A Delsarte–Yudin test of the axes through the 4-element subsets of 8 objects as a ground state of 1/r² on ℝP⁶

N = 35 undirected axes in ℝ⁷ act as classical particles. Two at an angle θ have the distance r = sin θ. The energy E sums 1/r² over all 595 pairs, and E₀ is its minimum. The candidate is the axes through the vectors in ℝ⁸ with 4 entries 4 and 4 entries −4, normalized, in the hyperplane of zero sum.

Bounds are rounded outwards (lower ones down, upper ones up). Unlike other decimals, differences from a bound (also as percentages) use its printed value.

Each has squared length 128. Moving j of the positive entries, in C(4, j) C(4, j) ways, lowers the dot product by 64j, so the inner product of the unit vectors is 1 − (1/2)j. Opposite points share an axis, so the counts at ± each inner product are added and halved.

With t = cos²θ, a pair has f(t) = 1/(1 − t). The zonal polynomials of ℝP⁶ are P₁ = (7t − 1)/6, P₂ = (33t² − 18t + 1)/16, P₃ = (143t³ − 143t² + 33t − 1)/32, … Decimals are calculated from unrounded values, and then rounded.
t | partners n | f | P₁ | P₂ | P₃
0 | 18 | 1 | −1/6 | 1/16 | −1/32
1/4 | 16 | 4/3 | 1/8 | −23/256 | 35/2048
So E/N = ½ Σ n f = 59/3. The candidate's structure factors S_k = 1 + Σ n P_k are S₁ = 0, S₂ = 11/16, S₃ = 91/128, so it's a 1-design. Any configuration's S_k are sums of squares, and for h = Σ c_k P_k,
2E/N = 35c₀ − h(1) + Σ n (f − h) + Σ_(k≥1) c_k S_k.
A bound needs h ≤ f and c₁, c₂, … ≥ 0.

Interpolating f at its own 0, 1/4, 1/4 gives Newton coefficients 1, 4/3, 16/9, and h = 229/189 + (368/231) P₁ + (256/297) P₂. It proves E₀/N ≥ 19.370, and misses the candidate by (c₂S₂)/2 ≈ 0.30.

In an ideal 2-design, the 34 partners would have Σt = 4, Σt² = 2/3. Radau quadrature puts them at 0 and the root of 6t − 1, with weights 10, 24. The divided differences of f at 0, 1/6, 1/6 are
order 0: 1, 6/5, 6/5
order 1: 6/5, 36/25
order 2: 36/25
Newton's products expand as
t = 1/7 + (6/7) P₁
t(t − 1/6) = 1/42 + (25/77) P₁ + (16/33) P₂
So h = 211/175 + (576/385) P₁ + (192/275) P₂. The slack f − h = (36/25)t(t − 1/6)²/(1 − t) is nonnegative on [0, 1). Hence E₀/N ≥ (35c₀ − h(1))/2 = (35 × 211/175 − 17/5)/2, and
19.400 ≤ E₀/N ≤ 19.667.

These bounds differ by 0.267, which is 17% of the 1.58 saved over random positions. Of the slack, 10.0% comes from t = 1/4 and 90.0% from S₂. The candidate is not a ground state: numerical descent reaches a verified E/N ≤ 19.412, which is below the candidate's E/N by 0.255, or 96% of the gap. So 19.400 ≤ E₀/N ≤ 19.412.

Lower degrees give 19.26 (degree 1, contacts at 0.118).